Slowest relaxation of a stirred mixture of 4 species

N particles react by
2A ⇌ A + D, k = 2 forward, 2 back
2A ⇌ 2B, k = 27 forward, 3 back
A + B ⇌ A + D, k = 3 forward, 9 back
A + C ⇌ C + D, k = 2 forward, 2 back
B + D ⇌ 2C, k = 4 forward, 3 back
at rates k·nn′/N, or k·n(n − 1)/N for like reactants. Bound the master equation's least nonzero decay rate Δ, over all compositions, as N → ∞.

All bounds are rounded outwards (lower ones down, upper ones up). The percentage width comes from the printed bounds.

Write dp/dt = −Hp/N. Detailed balance holds at A:B:C:D = 1:3:2:1, so H is similar to a sum of positive terms hᵢⱼ, one for each pair of particles. Two particles: H = [[58,0,−2,−6], [0,3,−9,0], [−4,−3,11,0], [−54,0,0,6]] on AA,AB,AD,BB; H = [[2,−2], [−2,2]] on AC,CD; H = [[4,−6], [−4,6]] on BD,CC; and H = 0 on any other pair. So a pair term has norm at most 63.763.

Upper bounds. The fractions obey a′ = −56a² − 2ac + 2ad + 6b² + 2cd, b′ = 54a² − 3ab + 9ad − 6b² − 4bd + 3c², c′ = 8bd − 6c², d′ = 2a² + 3ab + 2ac − 11ad − 4bd + 3c² − 2cd. Near an equilibrium, linear observables are eigenfunctions up to an error of order 1/√N, so each nonzero eigenvalue x of the linearized dynamics is at least Δ. Among the species present, its matrix is minus the Jacobian. For absent species it is instead minus the rate matrix of one such particle in that background, which counts as lost when a reaction leaves two of them. For example, by composition A:B:C:D,
0:0:0:1 has [[11,0,0,0], [0,4,0,0], [0,0,2,0], [0,0,0,0]], x(x − 2)(x − 4)(x − 11) = 0, so Δ ≤ 2.
1:3:2:1 has [[114,−36,0,−6], [−108,43,−12,3], [0,−8,24,−24], [−6,1,−12,27]]/7, x(49x³ − 1456x² + 9246x − 13392) = 0, so Δ ≤ 2.085.

Lower bounds. H² sums products of pair terms that coincide (≥ 0), share one particle (T) or are disjoint (R ≥ 0). If T + tR ≥ κH for n particles and some fixed t, averaging over the n-subsets of N particles gives T + tR(n − 3)/(N − 3) ≥ κH(N − 2)/(n − 2). For large N the left side is at most H², so Δ ≥ κ/(n − 2). For n = 3, κ is the least generalized eigenvalue away from the zero mode. On the classes of connected states on which H acts:
the 12 states connected to AAA: κ = −28.05
AAC,ABC,ACD,BBC,BCD,CCC,CDD: H = [[62,0,−4,−6,0,0,0], [0,5,−9,0,−2,0,0], [−8,−3,15,0,0,0,−4], [−54,0,0,6,0,0,0], [0,−2,0,0,6,−18,0], [0,0,0,0,−4,18,0], [0,0,−2,0,0,0,4]], T = [[488,6,−162,−24,0,0,16], [36,12,−54,0,−14,36,36], [−324,−18,120,24,6,0,−60], [−216,0,108,0,0,0,0], [0,−14,18,0,64,−252,0], [0,8,0,0,−56,216,0], [16,6,−30,0,0,0,8]], κ(κ⁵ − 21κ⁴ − 35κ³ + 2034κ² − 516κ − 34272) = 0, κ = −7.964
That proves nothing.

Lower bounds on Δ as n grows. Knabe's version uses only the n-particle gap ε and the pair term's norm, and the other columns are κ/(n − 2):
n | largest matrix | gap ε of H ≥ | Knabe (ε − 63.763)/(n − 2) | t = 0 | t = 1 | t = 100 | seconds
3 | 12 | 0.7336 | none | fails (≈ −28) | fails (≈ −28) | fails (≈ −28) | 0.01
4 | 21 | 2.156 | none | fails (≈ −12) | fails (≈ −11) | fails (≈ −5.0) | 0.02
5 | 33 | 4.827 | none | fails (≈ −8.2) | fails (≈ −6.3) | 1.34 | 0.03
7 | 69 | 10.29 | none | fails (≈ −4.9) | fails (≈ −2.3) | 1.906 | 0.04
10 | 160 | 17.3 | none | fails (≈ −2.9) | 0.456 | 1.988 | 0.2
15 | 443 | 27.59 | none | fails (≈ −1.3) | 1.19 | 1.9936 | 2

So 1.9936 ≤ Δ ≤ 2, a width of 0.32% of the upper bound. A worst state (uncertified) at n = 15, t = 100 has mean composition ≈0:≈0:7:93%, against 0:0:0:100% for the best equilibrium above.